An exciton in a dielectric quantum well

Both carriers lie in the midplane of a slab of width L = 4, with 4 times its surroundings' permittivity, so v = 1/r + 2Σ 0.6ⁿ/√(r² + 16n²) over n ≥ 1. In excitonic units the relative motion in the continuum plane has H = −½∇² + V, with V = −v. Enclose E, the second level with angular momentum m = 0.

Bounds are rounded outwards (lower ones down, upper ones up), and coefficients so as to lower each tangent and raise the parabola. Gaps and percentages come from the printed numbers.

Near 0, v ≈ 1/r + 0.4581, and far out v ≈ 4/r − 240/r³. Since V ≥ −4/r, the Coulomb level with one node, n = 3/2, gives E ≥ −4²/(2·1.5²) = −32/9. V is convex in 1/r, so it lies above its tangent at r = 2, −0.363 − 1.121/r. Hence E ≥ −0.363 − 1.121²/(2·1.5²) ≥ −0.643. V is concave in r², so it lies below the parabola −0.683 + 0.006234r² that touches at r = 5.2. Its frequency is ω = √0.012468, so E ≤ −0.683 + 3ω ≤ −0.348.

Some values, each from the unrounded v:
r | r·v | V | tangent | parabola
0.09 | 1.04 | −11.6 | −12.8 | −0.683
0.3 | 1.14 | −3.79 | −4.10 | −0.682
0.8 | 1.36 | −1.70 | −1.76 | −0.679
2 | 1.85 | −0.923 | −0.924 | −0.658
3 | 2.17 | −0.724 | −0.737 | −0.627
5 | 2.64 | −0.528 | −0.587 | −0.527
8 | 3.06 | −0.382 | −0.503 | −0.284
20 | 3.66 | −0.183 | −0.419 | 1.81

Temple's E ≥ ⟨H⟩ − variance/(ρ − ⟨H⟩) needs a floor ρ under all but two levels of m = 0. The tangent at r = 4.1, with n = 5/2, gives −0.2261 − 1.529²/(2·2.5²) ≥ −0.4132. That is used as ρ.

Lehmann's and Ritz's bounds from (1 + (α − 2)r)exp(−αr), with a geometric sequence of α chosen afresh in each row. The moments (uncertified) are Ritz's, and the variance is that of the mixture with the highest Temple bound. Gaps are relative to the binding at the best upper bound.
functions | first α | ratio | ⟨r⟩ | ⟨v⟩ | variance | lower | upper | gap/binding | seconds, given the α
2 | 0.88 | 1.2 | 2.98 | 0.941 | 3.7e-4 | −0.6075 | −0.6054 | 0.0035 | 0.09
3 | 0.88 | 1.3 | 3.04 | 0.914 | 1.5e-5 | −0.605875 | −0.605800 | 1.2e-4 | 0.02
4 | 0.9 | 1.3 | 3.03 | 0.914 | 5.0e-6 | −0.605846 | −0.605828 | 3.0e-5 | 0.04
6 | 0.7 | 1.3 | 3.03 | 0.915 | 6.0e-8 | −0.60583839 | −0.60583812 | 4.5e-7 | 0.04

So −0.60583839 ≤ E ≤ −0.60583812. Half of the variance comes from r < 1.0 with two functions, and from r < 4.7 with 6. Relative to the binding energy, the earlier lower bounds fall short of the best upper one by 487% (Coulomb) and 6.1% (tangent).

Some low levels:
m, level | tangent | parabola | lower | upper
0, 1 | −2.462 | −0.947 | −2.45451 | −2.45450
1, 1 | −0.643 | −0.501 | −0.62083 | −0.62082
0, 2 | −0.643 | −0.348 | −0.60584 | −0.60583
2, 1 | −0.4132 | −0.348 | −0.39573 | −0.39572
1, 2 | −0.4132 | −0.2582 | −0.36686 | −0.36685
0, 3 | −0.4132 | −0.1985 | −0.35568 | −0.35567
So 2p lies at least 0.0149 below 2s, with which 1/r makes it degenerate. The first two s levels' upper bounds give binding energies in the ratio 4.1, against 9 for 1/r.